Bose–Hubbard model on the four-dimensional hypercubic lattice at fixed chemical potential: moment bootstrap

Each site of the infinite four-dimensional hypercubic lattice holds any number of bosons, n = b†b. A site has 8 neighbours.
H = −Σ_⟨ij⟩ (b_i†b_j + h.c.) + 15 Σ n_i(n_i − 1).
Bound e, the lowest energy per site over all particle numbers.

Bounds and proved ranges are rounded outwards (lower ends down, upper ends up). Gaps come from the rounded bounds.

For a first lower bound, dropping (b_i − b_j)†(b_i − b_j) ≥ 0 from every bond leaves 15n(n − 1) − 8n on each site. For n = 0, 1, 2, … this convex function starts 0, −8, 14, 66, so e ≥ −8.

Trial states give the upper bounds −2.645 from a mean-field product with ⟨n⟩ = 0.61 and |⟨b⟩| = 0.65; −2.665 from a product of clusters of 4 sites.

The bootstrap works with the moments of a large periodic lattice's ground state, which stays a ground state when averaged over the space group, complex conjugation and the global phase. Let 1 be a neighbour of site 0, and average over the choices. Then
e = 15⟨b†²b²⟩ − 8⟨b₀†b₁⟩.
Minimizing this under constraints that the ground state obeys gives a lower bound. For any operators O, the matrix ⟨O†O′⟩ is positive (positivity), and ⟨[H, O]⟩ = 0 (stationarity). As no O can lower the energy, the matrix G(O, O′) = ½⟨O†[H, O′] + O′†[H, O]⟩ is positive too (stability). For example,
G(b, b) = −30⟨b†²b²⟩ + 8⟨b₀†b₁⟩
G(b†, b†) = 60⟨n⟩ + 30⟨b†²b²⟩ − 8⟨b₀†b₁⟩
G(n, n) = 8⟨b₀†b₁⟩
G(b², b²) = −30⟨b†²b²⟩ − 60⟨b†³b³⟩ + 16⟨b₀†²b₀b₁⟩
G(b†b², b†b²) = −30⟨b†²b²⟩ − 90⟨b†³b³⟩ − 30⟨b†⁴b⁴⟩ + 16⟨b₀†²b₀b₁⟩ + 8⟨b₀†³b₀²b₁⟩
G(b†², b†²) = 60 + 480⟨n⟩ + 390⟨b†²b²⟩ + 60⟨b†³b³⟩ − 32⟨b₀†b₁⟩ − 16⟨b₀†²b₀b₁⟩
G(b, b†b²) = −30⟨b†²b²⟩ − 30⟨b†³b³⟩ + 8⟨b₀†²b₀b₁⟩

The first rung is positivity for the operators 1, b₀², b₀³, and b, b† and n on site 0 and its 8 neighbours. Later rungs add stationarity and stability, which grow with the moments in use, and these groups of operators with their adjoints (not counting any that the first rung has):
hops (16 operators): b_i†b_j, n_j on bonds at site 0
cubics (82 operators): b_i, n_i b_i, n_i b_j, b_i†b_j² on the hops' bonds
pairs (33 operators): b_i², b_i b_j there
quartics (49 operators): b_i†²b_i², b_i†²b_i b_j, n_i n_j there
integers: ⟨O†(n₀ − m)(n₀ − m − 1)O′⟩ is positive, for m = 0…3 and O of degree 2 or less
Each dual certificate is checked in interval arithmetic. Its residual is controlled by a priori bounds ⟨b†ᵏbᵏ⟩ ≤ 1.3, 0.34, 0.20, 0.12, … for k = 1, 2, …, which follow from G(bᵏ, bᵏ) ≥ 0.

Each row keeps the earlier constraints. Where there was a choice, the first column shows the gap that each candidate would leave, and the best was taken. Gaps to −2.665 are relative to the size of the best trial state's hopping energy, which is 3.42.
gap if added | added | moments | largest matrix | e ≥ | gap | seconds (other candidates excluded)
– | first rung | 9 | 10 | −8.001 | 156% | 0.02
– | stationarity and stability | 15 | 10 | −8.001 | 156% | 0.02
hops 53%, cubics 18%, pairs 156%, quartics 156%, integers 156%* | cubics | 57 | 50 | −3.273 | 18% | 0.09
hops 16%, pairs 17%, quartics 17%, integers 15% | integers | 86 | 50 | −3.185 | 15% | 0.1
hops 14%, pairs 15%, quartics 15% | hops | 114 | 50 | −3.131 | 14% | 0.4
pairs 14%*, quartics 10% | quartics | 355 | 75 | −3.013 | 10% | 1
– | pairs | 355 | 75 | −3.007 | 10% | 2
The last rung has 25 stationarity equations. Its gap is 34% without stability, 14% without hops, 14%* without quartics, 11% without cubics, 11% without integers and still 10% without pairs or without stationarity. An asterisk means that the solver stalled short of the optimum, and the entry is the best that was certified with those constraints or some of them.

Some optimal moments of the first and last rungs follow. They are uncertified, and quantities at an optimum use their unrounded values. Extremizing a moment on the last rung, with the energy held below the best trial state's, proves a range for it. A dash marks a first-rung moment that isn't in e.
moment | first rung | last rung | proved range
⟨n⟩ | 1.00 | 0.65 | 0.51 to 0.79
⟨b†²b²⟩ | 0.000 | 0.053 | 0.027 to 0.068
⟨b₀†b₁⟩ | 1.00 | 0.48 | 0.38 to 0.50
⟨n₀n₁⟩ | – | 0.39 | 0.22 to 0.60
⟨b†³b³⟩ | – | 0.0014 | 0.00001 to 0.0029
At the last optimum, G(b, b†b²)² ≤ G(b, b) G(b†b², b†b²) reads 0.633² ≤ 2.21 × 0.337. The density is strictly between 0 and 1, which excludes a Mott insulator of integer filling. In all, −3.007 ≤ e ≤ −2.665. Fitted to the last rung's moments, the operator A ≈ b₀ + 2.23n₀b₀ − 0.2 Σ_j b_j + 0.031n₀ Σ_j b_j − 0.047 Σ_j n_j b_j has ⟨A†A⟩ = 0.0024 before rounding, against 0.65 for its first term alone, so its square is a nearly tight constraint.

With stationarity, stability, cubics, integers and hops added, at other chemical potentials:
coefficient of Σ n | e ≥ | trial state's e | ⟨n⟩
15/2 | −0.056 | −0.012 | 0.02 to 0.16
−15/2 | −9.31 | −8.53 | 0.79 to 1.06
−15 | −17.05 | −16.10 | 0.96 to 1.27